A particle in a convex octagon

The vertices are A(1, 0), B(7, 1), C(9, 5), D(8, 9), E(3, 9), F(1, 7), G(0, 2) and H(0, 1). Bound the lowest eigenvalue λ of the continuum −∇² with hard walls.

Bounds are rounded outwards (lower ones down, upper ones up), and mean energies are rounded up. Gaps and errors come from the printed bounds.

Each side has a linear function d that vanishes on it, and a point's distance from it is d/|∇d|.

side | function | length | value at (5, 5) | length/distance
AB | d₁ = 6y + 1 − x | √37 | 26 | 37/26
BC | d₂ = y + 13 − 2x | 2√5 | 8 | 5/4
CD | d₃ = 41 − 4x − y | √17 | 16 | 17/16
DE | d₄ = 9 − y | 5 | 4 | 5/4
EF | d₅ = x + 6 − y | 2√2 | 6 | 2/3
FG | d₆ = 5x + 2 − y | √26 | 22 | 13/11
GH | d₇ = x | 1 | 5 | 1/5
HA | d₈ = x + y − 1 | √2 | 9 | 2/9

The area is S = 63, the perimeter P = 30.020, and the last column adds up to Q = 7.2563. As 4d₂ + 3d₅ + d₆ = 72, the inradius is R ≤ 72/(4√5 + 3√2 + √26) ≤ 3.938. With j = 2.4048255… the first zero of J₀, the classical inequalities for convex regions give:

name | inequality | bound
Hersch | λ ≥ (π/2R)² | 0.1591
Makai | λ ≥ (πP/4S)² | 0.1400
Faber–Krahn | λ ≥ πj²/S | 0.2883
Pólya–Szegő | λ ≤ j²Q/2S | 0.3331
Pólya | λ ≤ (πP/2S)² | 0.5603

Next, |∇ψ|² = (∂yψ)² + (∂xψ)². The longest chords in these directions are (26/3)×(0, 1) (between E and (3, 1/3)) and (42/5)×(1, 0) (between C and (3/5, 5)). On a chord t×v, the squared derivative along v costs at least π²/t², so λ ≥ π²(9/676 + 25/1764) ≥ 0.2712.

Barta's bound is the infimum of −∇²φ/φ for a positive φ. With φ = d₁^0.8 d₂^0.4 d₃^0.7 d₄^0.8 d₅^0.2 d₆^0.8 d₇^0.1 d₈^0.4 that ratio is

5.92/d₁² + 1.2/d₂² + 3.57/d₃² + 0.16/d₄² + 0.32/d₅² + 4.16/d₆² + 0.09/d₇² + 0.48/d₈² − 5.12/(d₁d₂) + 2.24/(d₁d₃) + 7.68/(d₁d₄) + 2.24/(d₁d₅) + 14.08/(d₁d₆) + 0.16/(d₁d₇) − 3.2/(d₁d₈) − 3.92/(d₂d₃) + 0.64/(d₂d₄) + 0.48/(d₂d₅) + 7.04/(d₂d₆) + 0.16/(d₂d₇) + 0.32/(d₂d₈) − 1.12/(d₃d₄) + 0.84/(d₃d₅) + 21.28/(d₃d₆) + 0.56/(d₃d₇) + 2.8/(d₃d₈) − 0.32/(d₄d₅) − 1.28/(d₄d₆) + 0.64/(d₄d₈) − 1.92/(d₅d₆) − 0.04/(d₅d₇) − 0.8/(d₆d₇) − 2.56/(d₆d₈) − 0.08/(d₇d₈).

Exact Bernstein coefficients on 18 triangles show it to be at least 0.233. At (4.2, 5), where d = (26.8, 9.6, 19.2, 4, 5.2, 18, 4.2, 8.2), it is 0.2338. This bound is below Faber–Krahn's.

Crouzeix–Raviart elements prove λ₂ ≥ 0.685, so Temple's bound is mean − variance/(0.685 − mean). The trial states are d₁d₂d₃d₄d₅d₆d₇d₈ times a polynomial. The mean energy and variance below belong to the polynomial that is best for Temple, and Rayleigh's upper bound has its own.

degree | terms | mean | variance | Temple | Rayleigh | gap/Rayleigh | time
0 | 1 | 0.3740 | 0.0695 | 0.1505 | 0.3740 | 60% | 10 ms
1 | 3 | 0.3612 | 0.06569 | 0.1583 | 0.3531 | 55% | 20 ms
2 | 6 | 0.3378 | 0.0494 | 0.1955 | 0.3256 | 40% | 20 ms
4 | 15 | 0.34063 | 0.04083 | 0.2220 | 0.3135 | 29% | 30 ms
6 | 28 | 0.33815 | 0.03481 | 0.2377 | 0.3095 | 23% | 50 ms
8 | 45 | 0.3336 | 0.02844 | 0.2526 | 0.30822 | 18% | 90 ms

Lehmann–Goerisch with 1041 quintic finite-element functions gives 0.3073731 ≤ λ ≤ 0.3073736. Measured from the latter, Temple's error at degree 8 is about 65 times Rayleigh's. At G, with 168.7°, ψ grows as r^1.07, but these polynomials as r².